Confining the equilibrium size of ¹A₁′ in two electrons on three charges 1/2 (equilateral triangle)

Two electrons move in the continuum around fixed point charges: X(1), X(2) and X(3) form an equilateral triangle of side R. In atomic units Ĥ = h₁ + h₂ + 1/r₁₂ + C/R, with h = −∇²/2 − (1/2)/r_X(1) − (1/2)/r_X(2) − (1/2)/r_X(3). Here C/R is the centres' exact repulsion, so C is 3·(1/4)/1 = 0.75. The point group is D3h, with X(1) at (0.58, 0, 0)R, X(2) at (−0.29, 0.50, 0)R and X(3) at (−0.29, −0.50, 0)R. E(R) is the lowest level in ¹A₁′ (totally symmetric). Where is its minimum, with the shape held fixed?

Bounds are rounded outwards (lower ones down, upper ones up), and each chord's constant term comes from its rounded slope. Gaps and percentages come from the printed numbers, and the gaps are rounded up.

At each size, h is replaced by certified lower bounds on its levels, and 1/r₁₂ by the smaller (Q r₁₂ Q)⁻¹ on a set Q of orbital pairs. That is Bazley's lower bound on E, and it also gives a ρ below the next level. A normalized ψ of K correlated Gaussians gives the upper bound λ, with residual r = (Ĥ − λ)ψ. For a shift c that makes Ĥ + c positive, (Ĥ − E)(Ĥ − ρ)/(Ĥ + c) ≥ 0. This weighted form of Temple's inequality puts E within the gap μ(ρ + c)/(ρ − λ) of λ, for a certified μ ≥ ⟨r|(Ĥ + c)⁻¹|r⟩, rounded up far enough to cover the rounding of λ. An uncertified scan with a small basis locates the well and guides the choice of sizes. At R = 1.9, where ρ = −0.311 and c = 1.656:

K | λ | weighted gap
8 | −0.4635 | 0.00124·1.345/0.1525 ≤ 0.0110
16 | −0.46404 | 0.000155·1.345/0.15304 ≤ 0.00137
32 | −0.464095 | 1.32×10⁻⁵·1.345/0.153095 ≤ 0.000116
64 | −0.46410037 | 8.80×10⁻⁷·1.345/0.15310037 ≤ 0.00000774
128 | −0.464100659 | 9.74×10⁻⁸·1.345/0.153100659 ≤ 0.000000856

The well's lowest upper bound is U = −0.464100659, at R = 1.9. Other sizes, each with its own c, can do with fewer Gaussians where they lie well above that:

R | Bazley | ρ | K | λ | weighted gap | best lower bound L | seconds
0.5 | 0.1816 | 0.444 | 8 | 0.2007 | 0.00241·2.844/0.2433 ≤ 0.0282 | 0.1816 | 14
1.1 | −0.4007 | −0.191 | 16 | −0.38702 | 0.000161·1.818/0.19602 ≤ 0.00150 | −0.38852 | 15
1.65 | −0.4709 | −0.296 | 32 | −0.460000 | 1.25×10⁻⁵·1.46/0.164000 ≤ 0.000112 | −0.460112 | 17
1.83 | −0.4736 | −0.308 | 64 | −0.46384181 | 9.54×10⁻⁷·1.373/0.15584181 ≤ 0.00000841 | −0.46385022 | 25
1.879 | −0.4733 | −0.309 | 128 | −0.46408265 | 1.27×10⁻⁷·1.362/0.15508265 ≤ 0.00000112 | −0.46408377 | 49
1.891 | −0.4733 | −0.310 | 128 | −0.46409888 | 1.28×10⁻⁷·1.344/0.15409888 ≤ 0.00000112 | −0.46410000 | 51
1.9 | −0.4732 | −0.311 | 128 | −0.464100659 | 9.74×10⁻⁸·1.345/0.153100659 ≤ 0.000000856 | −0.464101515 | 59
1.9035 | −0.4731 | −0.310 | 128 | −0.46409898 | 1.22×10⁻⁷·1.346/0.15409898 ≤ 0.00000107 | −0.46410005 | 54
1.915 | −0.4738 | −0.311 | 128 | −0.46408437 | 1.26×10⁻⁷·1.348/0.15308437 ≤ 0.00000111 | −0.46408548 | 56
1.96 | −0.4736 | −0.313 | 64 | −0.46389886 | 9.28×10⁻⁷·1.315/0.15089886 ≤ 0.00000809 | −0.46390695 | 27
2.15 | −0.4699 | −0.318 | 32 | −0.461261 | 1.33×10⁻⁵·1.244/0.143261 ≤ 0.000116 | −0.461377 | 15
3 | −0.4381 | −0.314 | 16 | −0.43275 | 0.000170·0.876/0.11875 ≤ 0.00126 | −0.43401 | 15
6.5 | −0.3295 | −0.259 | 8 | −0.32812 | 0.00102·0.626/0.06912 ≤ 0.00924 | −0.3295 | 12
14 | −0.2708 | −0.205 | 8 | −0.27030 | 0.000359·0.682/0.06530 ≤ 0.00375 | −0.2708 | 10

Scaling lengths by R turns R²Ĥ into a kinetic energy plus R times a fixed potential, so R²E is concave and lies above its chords. Between sizes a and b, R²(E − U) is therefore at least its own chord less |U|(R − a)(b − R). Give each size with L > U the reach w = R√((L − U)/|U|), rounded down. By Cauchy–Schwarz, E stays above U between two sizes whose reaches add up to more than the step between them:

R | L − U | w | w + next w, against the step
0.5 | 0.645700659 | 0.589 | 1.032 > 0.6
1.1 | 0.075580659 | 0.443 | 0.595 > 0.55
1.65 | 0.003988659 | 0.152 | 0.1945 > 0.18
1.83 | 0.000250439 | 0.0425 | 0.0538 > 0.049
1.879 | 0.000016889 | 0.0113 | 0.01355 > 0.012
1.891 | 0.000000659 | 0.00225 | —
1.9 | −0.000000856 | no reach | —
1.9035 | 0.000000609 | 0.00218 | 0.01308 > 0.0115
1.915 | 0.000015179 | 0.0109 | 0.0509 > 0.045
1.96 | 0.000193709 | 0.04 | 0.204 > 0.19
2.15 | 0.002723659 | 0.164 | 0.927 > 0.85
3 | 0.030090659 | 0.763 | 4.263 > 3.5
6.5 | 0.134600659 | 3.5 | 12.53 > 7.5
14 | 0.193300659 | 9.03 | —

For small R, uniting the centres and dropping the electrons' repulsion (1s², charge 3/2) gives E ≥ −2.25 + 0.75/R, which is at least −0.38 up to R = 0.4. Its reach there is 0.17, and 0.759 > 0.1 joins it to R = 0.5. For large R, the lowest level of h is above −0.1999 at R = 14 and never falls on stretching (Lieb and Simon), so from there on E ≥ −0.3998 > U. Over all R, then, E is lowest between R = 1.891 and 1.9035 (±0.33%). The chords there, rounded down to R²E ≥ 1.668614020 − 1.760010784R and 1.675611177 − 1.763693498R, keep E above −0.46410343 and −0.46410152, so that minimum is in [−0.46410343, −0.464100659]. The minimum is between 0.214100659 and 0.21410343 below separated centres with one 1s electron on a charge 1/2 and one 1s electron on another charge 1/2 (−1/8 − 1/8 = −0.25), a depth known to ±0.00065%. Other ways of breaking up, or of changing shape, may lie lower. Bazley's bounds alone first exceed U at R = 1.1 and 3, going outwards.